# Completing a square for each off-diagonal term: 6 electrons in 4 orbitals of the molecule NC(O)=S

The molecule CH₃NOS (SMILES NC(O)=S). It lies in the xy plane. Bond lengths in Å: N–C 1.34; C–S 1.64. We keep 6 electrons in 4 localized RHF/6-31G orbitals, and freeze the other 34. Filled in the mean field: 1 = s(S), 2 = πz(N–C), 3 = p(S). Empty: 4 = πz*(N–C–S).

H = Σ h_pq E_pq + ½ Σ (pq|rs) (E_pq E_rs − δ_qr E_ps), where E_pq = a†_p↑ a_q↑ + a†_p↓ a_q↓. It is defined by these rounded integrals, in units of 10 millihartree, with h_pq = h_qp and (pq|rs) = (qp|rs) = (rs|pq). Any others are zero.
h11 = −243, h22 = −188, h33 = −204, h44 = −162, h13 = 2, h24 = 2
(11|11) = 55, (11|22) = 18, (11|33) = 45, (11|44) = 28, (22|22) = 59, (22|33) = 21, (22|44) = 38, (33|33) = 45, (33|44) = 29, (44|44) = 48
(13|13) = 9, (14|14) = 2, (24|24) = 7
(11|24) = −3, (22|13) = −1, (22|24) = 10, (33|24) = −3, (44|24) = −4
(12|14) = −1

Proved bounds are rounded outwards, the gaps between them come from the printed numbers, and a number after “at most” is rounded up. Means, estimates and other approximate numbers below are rounded one at a time, so a list of them can miss its exact total in the last digit, and one that shows as zero may just be small. The bounds and gains that are used to compare choices come from unrounded coefficients, so a proof with rounded ones can differ from them. Choices that are combined are tuned again together, so their gains do not simply add.

The aim is to bound the lowest energy E with three up and three down electrons from below, by using the Cauchy–Schwarz inequality to trade every term that moves electrons for terms that only count them.

## A trial state

H is small enough to diagonalize numerically, so we use the ground state and its energy to choose a short trial state, allowing up to nine configurations and 30 determinants in all. For an upper bound, mix these configurations, where |2↑2↓⟩ means a†_1↑ a†_1↓ a†_2↑ a†_3↑ a†_3↓ a†_4↓ acting on the vacuum, and so on:
φ1 = |2220⟩
φ2 = |2022⟩
φ3 = |2↑2↓⟩ − |2↓2↑⟩
The determinant |2220⟩ has the energy −2·243 − 2·188 − 2·204 + 55 + 59 + 45 + 4·18 + 4·45 + 4·21 − 2·9 = −793. By the Slater–Condon rules, the lower triangle of ⟨φi|H + 793|φj⟩ is
φ1: 0
φ2: 7, 109
φ3: 2, −26, 92
Take ψ = 50 φ1 − 4 φ2 − 2 φ3. Then ⟨ψ|H + 793|ψ⟩ = −1504 and ⟨ψ|ψ⟩ = 2524, so E ≤ −793 − 1504/2524 ≤ −793.59.

## The terms to pay for

Write a1 = a_1↑ and b1 = a_1↓, x1 = a1†a1 and y1 = b1†b1 for their occupations, x1′ = 1 − x1, and so on. Let D be the part of H that is diagonal in these occupations. The ground state can be taken even or odd under reversing all spins. Then a term and its mirror image have the same mean, so we add their coefficients, and we average over each determinant and its mirror image. Measured from −793, D has the values
|2220⟩ 0, |22↑↓⟩ 26, |2↑2↓⟩ 39, |↑22↓⟩ 64, |2↑↓2⟩ 67, |2202⟩ 87, |↑↓22⟩ 103, |2022⟩ 109, |↑2↓2⟩ 126, |0222⟩ 175

The amplitude of a single hop can depend on the other occupations. Wherever the hop can act, we can rewrite it by using x + x′ = 1 and the fixed numbers of electrons: the x′ add up to 1 and the y′ add up to 1. We choose the form whose pieces will be cheapest, which usually means factors that are rarely 1 in ψ:
a3†a1: 4 − 2 x2 − 2 y2 becomes 2 y2′
a4†a2: 4 − 4 x1 − 6 y1 + 20 y2 − 6 x3 − 6 y3 − 8 y4 becomes −26 y2′ + 2 y4′

The rest of H is then Σ t (X + X†), with these terms.

| term | X | t | 2t ⟨X⟩ in ψ |
| --- | --- | --- | --- |
| 1 | a1†b4†b1a2 | −2 | 0.00 |
| 2 | a1†b3†b1a3 | 9 | 0.00 |
| 3 | a1†b4†b1a4 | 2 | 0.00 |
| 4 | a2†b4†b1a1 | −2 | 0.00 |
| 5 | a2†b4†b2a4 | 7 | 0.02 |
| 6 | a3†b3†b1a1 | 9 | 0.00 |
| 7 | a4†b4†b1a1 | 2 | 0.00 |
| 8 | a4†b4†b2a2 | 7 | −1.11 |
| 9 | y2′a3†a1 | 2 | 0.00 |
| 10 | y2′a4†a2 | −26 | −0.16 |
| 11 | y4′a4†a2 | 2 | −0.16 |

## Choosing how to factor each term

If X = ±A†B, and α and β are positive with αβ ≥ t², then
α A†A + β B†B + t (X + X†) = (αA ± tB)†(αA ± tB)/α + (β − t²/α) B†B ≥ 0.
So the term can be traded for −α A†A − β B†B, which is diagonal. In a state where these two have the means p and q, the best ratio is α/β = q/p, and the trade costs 2|t| √(pq). We want the factoring with the smallest pq, among those with at most two fermion operators in each factor. To estimate p and q, use ψ, adding 0.001 to the probability of every determinant, without normalizing again, so that none is free.

Term 4, a2†b4†b1a1:
(b4a2)†(b1a1): ⟨x2y4⟩ ≈ 0.0106 and ⟨x1y1⟩ ≈ 1.0090, which costs about 0.41
−(b1†a2)†(b4†a1): ⟨x2y1′⟩ ≈ 0.003 and ⟨x1y4′⟩ ≈ 0.995, which costs about 0.22
(a1†a2)†(b4†b1): ⟨x1′x2⟩ ≈ 0.004 and ⟨y1y4′⟩ ≈ 0.996, which costs about 0.25
(b1†b4)†(a2†a1): ⟨y1′y4⟩ ≈ 0.004 and ⟨x1x2′⟩ ≈ 0.012, which costs about 0.03
−(a1†b4)†(a2†b1): ⟨x1′y4⟩ ≈ 0.003 and ⟨x2′y1⟩ ≈ 0.011, which costs about 0.02
(a1†b1†)†(a2†b4†): ⟨x1′y1′⟩ ≈ 0.001 and ⟨x2′y4′⟩ ≈ 0.003, which costs about 0.01
Take (a1†b1†)†(a2†b4†).

Term 8, a4†b4†b2a2:
(b4a4)†(b2a2): ⟨x4y4⟩ ≈ 0.0153 and ⟨x2y2⟩ ≈ 0.9995, which costs about 1.73
−(b2†a4)†(b4†a2): ⟨x4y2′⟩ ≈ 0.0093 and ⟨x2y4′⟩ ≈ 0.9935, which costs about 1.35
(a2†a4)†(b4†b2): ⟨x2′x4⟩ ≈ 0.012 and ⟨y2y4′⟩ ≈ 0.996, which costs about 1.53
(b2†b4)†(a4†a2): ⟨y2′y4⟩ ≈ 0.012 and ⟨x2x4′⟩ ≈ 0.996, which costs about 1.53
−(a2†b4)†(a4†b2): ⟨x2′y4⟩ ≈ 0.0093 and ⟨x4′y2⟩ ≈ 0.9935, which costs about 1.35
(a2†b2†)†(a4†b4†): ⟨x2′y2′⟩ ≈ 0.0073 and ⟨x4′y4′⟩ ≈ 0.9915, which costs about 1.19
Take (a2†b2†)†(a4†b4†).

Term 10, y2′a4†a2:
(b2†a4)†(b2†a2): ⟨x4y2′⟩ ≈ 0.0093 and ⟨x2y2′⟩ ≈ 0.0046, which costs about 0.34
−(a2†b2†)†(a4†b2†): ⟨x2′y2′⟩ ≈ 0.0073 and ⟨x4′y2′⟩ ≈ 0.0026, which costs about 0.23
(y2′)†(a4†a2): ⟨y2′⟩ ≈ 0.01192 and ⟨x2x4′⟩ ≈ 0.99608, which costs about 5.67
(a2†a4)†(y2′): ⟨x2′x4⟩ ≈ 0.012 and ⟨y2′⟩ ≈ 0.012, which costs about 0.62
Take −(a2†b2†)†(a4†b2†).

Term 11, y4′a4†a2:
(b4†a4)†(b4†a2): ⟨x4y4′⟩ ≈ 0.0046 and ⟨x2y4′⟩ ≈ 0.9935, which costs about 0.27
−(a2†b4†)†(a4†b4†): ⟨x2′y4′⟩ ≈ 0.0026 and ⟨x4′y4′⟩ ≈ 0.9915, which costs about 0.20
(y4′)†(a4†a2): ⟨y4′⟩ ≈ 0.996 and ⟨x2x4′⟩ ≈ 0.996, which costs about 3.98
(a2†a4)†(y4′): ⟨x2′x4⟩ ≈ 0.012 and ⟨y4′⟩ ≈ 0.996, which costs about 0.44
Take −(a2†b4†)†(a4†b4†).

## Balancing the squares

Factor the other terms by the same rule. The bound will be the lowest value of what is left of D, so no determinant may be lowered too far. Each proof is tuned with a small margin for rounding and a slight preference for small α and β, which can lower its bound a little. With the ratios that suit ψ, |2↑2↓⟩ would be left at about −10.1. Shifting the ratios numerically, to make the lowest value as high as possible, gives these.

| term | t | X | α A†A | β B†B | slack in ψ |
| --- | --- | --- | --- | --- | --- |
| 1 | −2 | (a2†b1†)†(a1†b4†) | 2 x2′y1′ | 2 x1′y4′ | 0.00 |
| 2 | 9 | (a3†b1†)†(a1†b3†) | 9 x3′y1′ | 9 x1′y3′ | 0.00 |
| 3 | 2 | (a4†b1†)†(a1†b4†) | 2 x4′y1′ | 2 x1′y4′ | 0.00 |
| 4 | −2 | (a1†b1†)†(a2†b4†) | 9.8 x1′y1′ | 0.41 x2′y4′ | 0.00 |
| 5 | 7 | (a4†b2†)†(a2†b4†) | 7 x4′y2′ | 7 x2′y4′ | 0.04 |
| 6 | 9 | (a1†b1†)†(a3†b3†) | 7.17 x1′y1′ | 11.3 x3′y3′ | 0.00 |
| 7 | 2 | (a1†b1†)†(a4†b4†) | 158 x1′y1′ | 0.03 x4′y4′ | 0.03 |
| 8 | 7 | (a2†b2†)†(a4†b4†) | 88 x2′y2′ | 0.56 x4′y4′ | 0.00 |
| 9 | 2 | −(a1†b2†)†(a3†b2†) | 2 x1′y2′ | 2 x3′y2′ | 0.00 |
| 10 | −26 | −(a2†b2†)†(a4†b2†) | 20.68 x2′y2′ | 32.7 x4′y2′ | 0.02 |
| 11 | 2 | −(a2†b4†)†(a4†b4†) | 31 x2′y4′ | 0.13 x4′y4′ | 0.02 |

What is left of D is
|2220⟩ −0.72, |22↑↓⟩ 26, |2↑2↓⟩ −0.055, |↑22↓⟩ 61, |2↑↓2⟩ 66, |2202⟩ 75.7, |↑↓22⟩ 101, |2022⟩ 0.32, |↑2↓2⟩ 117, |0222⟩ 0.03
Its lowest value gives E ≥ −793 − 0.72 = −793.72. That is at most 0.13 below the upper bound. The slacks in the table account for 0.11, and determinants that are left above the lowest for 0.01. Rounding accounts for the remaining 0.01.

## Looking for better squares

No ratios can do much better with these squares, because they can't rule out a mixture of determinants with about these probabilities, each including its mirror image, in which the terms lower the energy by as much as the squares allow:
|2220⟩ 0.986, |2↑2↓⟩ 0.0076, |2202⟩ 0.0000015, |2022⟩ 0.0061, |0222⟩ 0.00015
These are rounded, and any under 0.000001 are left out, so they may not add up to exactly 1.

A new square can help only if it rules that mixture out.
- Another factoring can help only if its pq is smaller for the mixture.
- Putting 1 = a†a + aa† between A† and B, for any spin orbital, gives factors with one more fermion operator, which lower fewer determinants.
- A square of two products lets its term lower the energy, whatever its sign in ψ. If the term doesn't really lower the energy, add a third product that cancels the other two on ψ. Its cross terms change other terms' coefficients.

For each term, we scan all the other factorings, and all the ways to insert 1 just once in its present factoring, to find which cost least for the mixture. We also scan the terms' factors for a third product that cancels well. The candidates are the most promising few of each kind, judged by their costs and by the terms' signs in ψ.

With the best unrounded ratios, the squares so far give about −793.70. Here are the candidates that the scan picks, with costs from the unrounded probabilities, and each with the rise from that when all the ratios are balanced again (computed, not proved).
1. Factor some of term 1 as −(b1†a1)†(b4†a2). Its cost for the mixture goes from 0.00 to 0.00. Rise: 0.00.
2. Factor some of term 2 as −(b1†a1)†(b3†a3). Its cost for the mixture goes from 0.00 to 0.00. Rise: 0.00.
3. Square a1†b1† − a2†b4† + a4†b2† for term 4. That term's full cost for the mixture is 0.00, and it contributes 0.00 in ψ. Rise: 0.00.
4. Square a4†b2† + a2†b4† + a2†b2† for term 5. That term's full cost for the mixture is 0.05, and it contributes 0.02 in ψ. Rise: 0.07.
5. Square a2†b2† + a4†b2† + a2†b4† for term 10. That term's full cost for the mixture is 0.25, and it contributes −0.16 in ψ. Rise: 0.07.
We add them in turn, largest rise first, and keep up to four that each gain more than 0.03 plus 6% of the gap to the upper bound, both alone and on top of those already kept. If together they close less than 15% of that gap, we keep none.
Take candidate 4, for a bound of about −793.63.

We scan again, and try four candidates, but none raises the bound by as much as 0.01 (computed, not proved).

## The improved proof

With |A|² = A†A, subtract
8.4|a4†b2† + a2†b4† + a2†b2†|², which takes 8.4 x4′y2′ + 8.4 x2′y4′ + 8.4 x2′y2′ from D
That leaves t = −1.4 for term 5 and t = −9.2 for term 10.

| term | t | X | α A†A | β B†B | slack in ψ |
| --- | --- | --- | --- | --- | --- |
| 1 | −2 | (a2†b1†)†(a1†b4†) | 2 x2′y1′ | 2 x1′y4′ | 0.00 |
| 2 | 9 | (a3†b1†)†(a1†b3†) | 9 x3′y1′ | 9 x1′y3′ | 0.00 |
| 3 | 2 | (a4†b1†)†(a1†b4†) | 2 x4′y1′ | 2 x1′y4′ | 0.00 |
| 4 | −2 | (a1†b1†)†(a2†b4†) | 7.2 x1′y1′ | 0.56 x2′y4′ | 0.00 |
| 5 | −1.4 | (a4†b2†)†(a2†b4†) | 1.4 x4′y2′ | 1.4 x2′y4′ | 0.00 |
| 6 | 9 | (a1†b1†)†(a3†b3†) | 7.3 x1′y1′ | 11.1 x3′y3′ | 0.00 |
| 7 | 2 | (a1†b1†)†(a4†b4†) | 160 x1′y1′ | 0.03 x4′y4′ | 0.03 |
| 8 | 7 | (a2†b2†)†(a4†b4†) | 95 x2′y2′ | 0.52 x4′y4′ | 0.01 |
| 9 | 2 | −(a1†b2†)†(a3†b2†) | 2 x1′y2′ | 2 x3′y2′ | 0.00 |
| 10 | −9.2 | −(a2†b2†)†(a4†b2†) | 5.72 x2′y2′ | 14.8 x4′y2′ | 0.00 |
| 11 | 2 | −(a2†b4†)†(a4†b4†) | 43 x2′y4′ | 0.1 x4′y4′ | 0.01 |

What is left of D is
|2220⟩ −0.65, |22↑↓⟩ 26, |2↑2↓⟩ 0.02, |↑22↓⟩ 61, |2↑↓2⟩ 66, |2202⟩ 75.9, |↑↓22⟩ 101, |2022⟩ −0.12, |↑2↓2⟩ 117, |0222⟩ 0.5
Its lowest value gives E ≥ −793 − 0.65 = −793.65. That is at most 0.06 below the upper bound. The slacks in the table account for 0.05, the squares of three products for 0.00, and determinants that are left above the lowest for 0.01.

## Result

So −793.65 ≤ E ≤ −793.59 is proved for this Hamiltonian. The window is 0.06 wide (about 0.60 millihartree), against the 0.59 by which the upper bound lies below the lowest determinant. Diagonalizing in floating point gives E ≈ −793.62, which isn't part of the proof.